Li²⁺ in a spherical cavity: local-energy bounds

In atomic units, H = −½∇² − 3/r acts in the 3D continuum region r < 0.25, with ψ = 0 at r = 0.25. Bound E, the lowest level with ℓ = 0, from both sides. Levels are counted within that sector.

Bounds, including intermediate ones, are rounded outwards (lower ones down, upper ones up). Gaps and shortfalls come from the printed numbers.

Removing the wall at r = 0.25 lowers every level, to the Coulomb level n = 1, so E ≥ −3²/(2·1²) = −4.500. A share 0.24 of the kinetic energy holds −3/r above its level n = 1, −4.5/0.24. The other 0.76 sees the empty cavity, whose lowest level exceeds 78.95, so E ≥ 0.76·78.95 − 4.5/0.24 ≥ 41.25. The tangent 3/r ≤ (3/32)/r² + 24 turns the empty cavity's Bessel order 1/2 into 1/4. That function's first positive zero exceeds 2.78, so E ≥ 2.78²/0.125 − 24 ≥ 37.82.

Put r = 0.25x and write the radial function as f(x). On 0 < x < 1,
  Hf = [−8x f″ − 16f′ − 12f]/x.
The boundary condition is f(1) = 0. If f > 0 inside, E lies between the extremes of the local energy e = Hf/f (Barta). For e to stay finite, f needs f′(0) = −(3/4)f(0) (the cusp) and f″(1) = −2f′(1).

Degree 3 allows:
  f = (1 − x)(4 + x − 2x²) = 4 − 3x − 3x² + 2x³,
  f′ = −3 − 6x + 6x²,
  f″ = −6 + 12x,
  x·Hf = 180x − 156x² − 24x³,
  e = (180 + 24x)/(4 + x − 2x²).
Expand both polynomials in x^j(1 − x)^(2 − j):
j | numerator | denominator | ratio
0 | 180 | 4 | 45.0
1 | 384 | 9 | 42.7
2 | 204 | 3 | 68.0
The denominators are positive, so f has no other zero and e is a weighted mean of the ratios. Rows 1 and 2, rounded outwards, prove 42.6 ≤ E ≤ 68.0.

Degree 8 does better:
  f = (1 − x)(1388 + 347x − 799x² − 128x³ + 168x⁴ + 23x⁵ − 25x⁶ + 3x⁷) = 1388 − 1041x − 1146x² + 671x³ + 296x⁴ − 145x⁵ − 48x⁶ + 28x⁷ − 3x⁸,
  f′ = −1041 − 2292x + 2013x² + 1184x³ − 725x⁴ − 288x⁵ + 196x⁶ − 24x⁷,
  f″ = −2292 + 4026x + 3552x² − 2900x³ − 1440x⁴ + 1176x⁵ − 168x⁶,
  x·Hf = 67500x − 50664x² − 55412x³ + 31248x⁴ + 17868x⁵ − 11968x⁶ + 1392x⁷ + 36x⁸,
  e = (67500 + 16836x − 38576x² − 7328x³ + 10540x⁴ − 1428x⁵ − 36x⁶)/(1388 + 347x − 799x² − 128x³ + 168x⁴ + 23x⁵ − 25x⁶ + 3x⁷).
Expand both polynomials in x^j(1 − x)^(7 − j):
j | numerator | denominator | ratio
0 | 67500 | 1388 | 48.6311
1 | 489336 | 10063 | 48.6272
2 | 1479940 | 30431 | 48.6326
3 | 2414832 | 49662 | 48.6253
4 | 2294688 | 47186 | 48.6307
5 | 1270504 | 26122 | 48.6373
6 | 380052 | 7816 | 48.6249
7 | 47508 | 977 | 48.6264
Rows 6 and 5, rounded outwards, prove 48.6248 ≤ E ≤ 48.6374. Subdivision sharpens that to 48.6262 ≤ E ≤ 48.6312, with e least near x = 0.98.

The next level in the sector is Δ ≈ 229 higher. Polynomials fitted to flatten e about a numerical solution's energy, checked exactly, give:
degree | lower | upper | gap/Δ | seconds
5 | 48.30 | 48.98 | 0.0030 | 0.008
7 | 48.6267 | 48.6332 | 2.8e-5 | 0.01
9 | 48.629876 | 48.629913 | 1.6e-7 | 0.01

At E ≈ 48.63 the eigenfunction's series begins 1 − 0.75x − 0.826x² + 0.483x³ + 0.215x⁴ − 0.109x⁵, and f/1388 begins 1 − 0.75x − 0.826x² + 0.483x³ + 0.213x⁴ − 0.104x⁵. The printed f of degree 8 has ⟨r⟩ ≈ 0.1192, against 0.1192 for the eigenfunction (both uncertified). Its bounds are 2.2e-5 Δ apart, while its mean energy agrees with E to 1e-8 Δ. The comparison bounds fall short of the best upper bound by 0.23 Δ (free atom), 0.032 Δ (shared kinetic energy) and 0.047 Δ (inverse-square tangent).

Local-energy bounds on the lowest level at four values of ℓ:
ℓ | lower | upper
0 | 48.62 | 48.63
1 | 139.12 | 139.13
2 | 246.06 | 246.07
3 | 372.42 | 372.43
So E lies below every level of ℓ = 1, 2 and 3.